Heat-bath dynamics of a solid-on-solid interface between two walls

Each site of an infinite chain has a height from 0 to 4. There may be no step of size 3 and no step of size 4. A configuration's weight has a factor 1/2 for each step of size 2 and 4 for each site of height 0. At rate 1 each site is redrawn given all the others. Bound the generator's gap Δ in equilibrium.

All bounds are rounded outwards (lower ones down, upper ones up). The percentage width comes from the printed bounds.

Minus the generator is H = Σhᵢ, with projectors hᵢ = 1 − (conditional average over site i). In each context, with a dot for that site, the odds of 0:1:2:3:4 are
16:4:1:0:0 in 0·0
8:2:1:0:0 in 0·1 1·0
4:2:1:0:0 in 0·2 2·0
0:1:1:0:0 in 0·3 3·0
16:4:4:1:0 in 1·1
4:2:2:1:0 in 1·2 2·1
0:1:2:1:0 in 1·3 3·1
0:0:1:1:0 in 1·4 4·1
4:4:4:4:1 in 2·2
0:1:2:2:1 in 2·3 3·2
0:0:1:2:1 in 2·4 4·2
0:1:4:4:4 in 3·3
0:0:1:2:2 in 3·4 4·3
0:0:1:4:4 in 4·4
Elsewhere its value is forced.
The moves connect all fillings of 2 or more sites, so only constants are invariant.

Path coupling gives Δ ≥ κ if a one-site difference between two copies always heals faster, by κ, than it spreads. The same update rule extends to forbidden configurations, so the copies may pass through those. The difference heals at rate 1, and spreads at the total variation by which it shifts a neighbour's law. When the site beyond is 0, 1, 2, 3, 4, that is:
difference | either side | worst total
0/1 | 10/231, 6/55, 4/21, 1/4, 1/2 | 1
0/2 | 4/21, 28/99, 46/119, 1/2, 3/4 | 3/2
0/3 | 16/21, 8/11, 29/42, 8/13, 4/5 | 8/5
0/4 | 20/21, 10/11, 6/7, 4/5, 8/9 | 40/21
1/2 | 12/77, 44/225, 32/153, 1/4, 1/4 | 1/2
1/3 | 8/11, 16/25, 1/2, 19/52, 2/5 | 16/11
1/4 | 10/11, 4/5, 2/3, 11/20, 4/9 | 20/11
2/3 | 4/7, 4/9, 31/102, 11/78, 3/20 | 8/7
2/4 | 6/7, 2/3, 8/17, 3/10, 7/36 | 12/7
3/4 | 1/2, 1/4, 1/4, 12/65, 4/45 | 1
So κ = 1 − 40/21 = −19/21, which fails.

H² is H plus anticommutators, and only nearby ones can be negative. They obey {hᵢ,hⱼ} ≥ −c(hᵢ + hⱼ), with c the largest canonical correlation below 1 between the two sites, given the rest. The leading cases, one for each nonzero value:
context | joint weights | c²
0··2 | [[64,32,16,0,0], [16,8,8,4,0], [4,4,4,4,1], [0,0,0,0,0], [0,0,0,0,0]] | 0.195
0··3 | [[0,8,8,0,0], [0,2,4,2,0], [0,1,2,2,1], [0,0,0,0,0], [0,0,0,0,0]] | 616x² − 221x + 10 = 0, x = 0.306
0··4 | [[0,0,4,0,0], [0,0,2,2,0], [0,0,1,2,1], [0,0,0,0,0], [0,0,0,0,0]] | 28x² − 14x + 1 = 0, x = (7 + √21)/28
1··1 | [[64,16,8,0,0], [16,4,4,1,0], [8,4,4,2,0], [0,1,2,1,0], [0,0,0,0,0]] | (1936x − 1)(50625x² − 9196x + 16) = 0, x = 0.180
1··2 | [[32,16,8,0,0], [8,4,4,2,0], [4,4,4,4,1], [0,1,2,2,1], [0,0,0,0,0]] | 0.307
1··3 | [[0,16,16,0,0], [0,4,8,4,0], [0,4,8,8,4], [0,1,4,4,4], [0,0,0,0,0]] | 561600x³ − 210380x² + 8093x − 18 = 0, x = 0.331
1··4 | [[0,0,4,0,0], [0,0,2,2,0], [0,0,2,4,2], [0,0,1,2,2], [0,0,0,0,0]] | 960x² − 416x + 23 = 0, x = (26 + √331)/120
2··2 | [[16,8,4,0,0], [8,4,4,2,0], [4,4,4,4,1], [0,2,4,4,2], [0,0,1,2,1]] | 0.397
2··3 | [[0,4,4,0,0], [0,2,4,2,0], [0,2,4,4,2], [0,1,4,4,4], [0,0,1,2,2]] | 0.307
2··4 | [[0,0,4,0,0], [0,0,4,4,0], [0,0,4,8,4], [0,0,4,8,8], [0,0,1,4,4]] | 146880x² − 43532x + 1589 = 0, x = 0.254
So c ≤ 0.644: H² ≥ (1 − 2c)H has coefficient −0.288 and fails.

The transfer matrix on 0, 1, 2, 3, 4 is [[8,2,1,0,0], [8,2,2,1,0], [4,2,2,2,1], [0,1,2,2,2], [0,0,1,2,2]]/2. From 16x⁵ − 128x⁴ + 216x³ + 32x² − 43x − 8 = 0 its top eigenvalue is 5.493, with left vector (1, 0.2754, 0.1956, 0.08314, 0.04027) and right (1, 1.101, 0.7823, 0.3326, 0.1611). Unrounded, these give P(0) = 0.670935, P(1) = 0.203507, P(2) = 0.102653, P(3) = 0.018552, P(4) = 0.004353.

Upper bounds. A test function Σₓe^(ikx)uₓ gives Δ ≤ f/S, its Dirichlet form over its variance, per site. Below, [w] is 1 where the string w occurs and 0 elsewhere. For u = [4] at k = 0, f sums probability × rate × |change|² over one direction of each move that contributes: 2(4→0)2 0.0008506 × 4/17 × 1; 2(4→1)2 0.0008506 × 4/17 × 1; 2(4→1)3 0.0007233 × 1/6 × 1; 2(4→2)2 0.0008506 × 4/17 × 1; 2(4→2)3 0.0007233 × 1/3 × 1; 2(4→2)4 0.0003503 × 1/4 × 1; 2(4→3)2 0.0008506 × 4/17 × 1; 2(4→3)3 0.0007233 × 1/3 × 1; 2(4→3)4 0.0003503 × 1/2 × 1; 3(4→1)2 0.0007233 × 1/6 × 1; 3(4→1)3 0.0006149 × 1/13 × 1; 3(4→2)2 0.0007233 × 1/3 × 1; 3(4→2)3 0.0006149 × 4/13 × 1; 3(4→2)4 0.0002979 × 1/5 × 1; 3(4→3)2 0.0007233 × 1/3 × 1; 3(4→3)3 0.0006149 × 4/13 × 1; 3(4→3)4 0.0002979 × 2/5 × 1; 4(4→2)2 0.0003503 × 1/4 × 1; 4(4→2)3 0.0002979 × 1/5 × 1; 4(4→2)4 0.0001443 × 1/9 × 1; 4(4→3)2 0.0003503 × 1/2 × 1; 4(4→3)3 0.0002979 × 2/5 × 1; 4(4→3)4 0.0001443 × 4/9 × 1. S is the Fourier sum of the covariances at all distances, and both come from unrounded values. The best few distinct bounds from each length of string, with k the best multiple of π/2 or π/3 for each u:
u | mean | covariance at distance 0, 1, … | k | S | f | Δ ≤
height | 0.482 | 0.619, 0.227, 0.102 | 0 | 1.45 | 0.440 | 0.304
[3] | 0.0186 | 0.0182, 0.00303, 0.00165 | 0 | 0.0304 | 0.0140 | 0.461
[4] | 0.00435 | 0.00433, 0.000774, 0.000306 | 0 | 0.006980 | 0.003395 | 0.487
[0] − [3] | 0.652 | 0.264, 0.0664, 0.0286 | 0 | 0.5013 | 0.2130 | 0.425
[00] | 0.489 | 0.250, 0.117, 0.0204 | 0 | 0.557 | 0.422 | 0.758
[34] | 0.00164 | 0.00163, −2.68×10⁻⁶, 0.0000516 | 0 | 0.00181 | 0.00182 | 1.01
Optimizing u on 2, 3, 4 sites (14, 56, 220 parameters, 0.2 s) gives Δ ≤ 0.207, 0.187, 0.181 at k = 0.

Lower bounds. Let εₘ be the least nonzero level of m consecutive terms with the worst fixed boundary. Terms more than 1 apart commute, so their products are ≥ 0, and ‖h‖ ≤ 1. Squaring the block and adding its translates, as Knabe did, then gives Δ ≥ (mεₘ − 1)/(m − 1), which no length below makes positive. A semidefinite program also finds a γ for which H² − γH splits into positive m-term pieces and positive distant products, so Δ ≥ γ.
m | largest matrix | εₘ ≥ | that boundary | unknowns in the program | γ | seconds
2 | 19 | 0.3568 | 0…4 | 86 | fails (≈ −0.18) | 0.1
3 | 75 | 0.2332 | 2…2 | 1719 | 0.0199 | 3
4 | 295 | 0.1748 | 2…3 | – | not run | 0.2

So 0.0199 ≤ Δ ≤ 0.181, a width of 89% of the upper bound.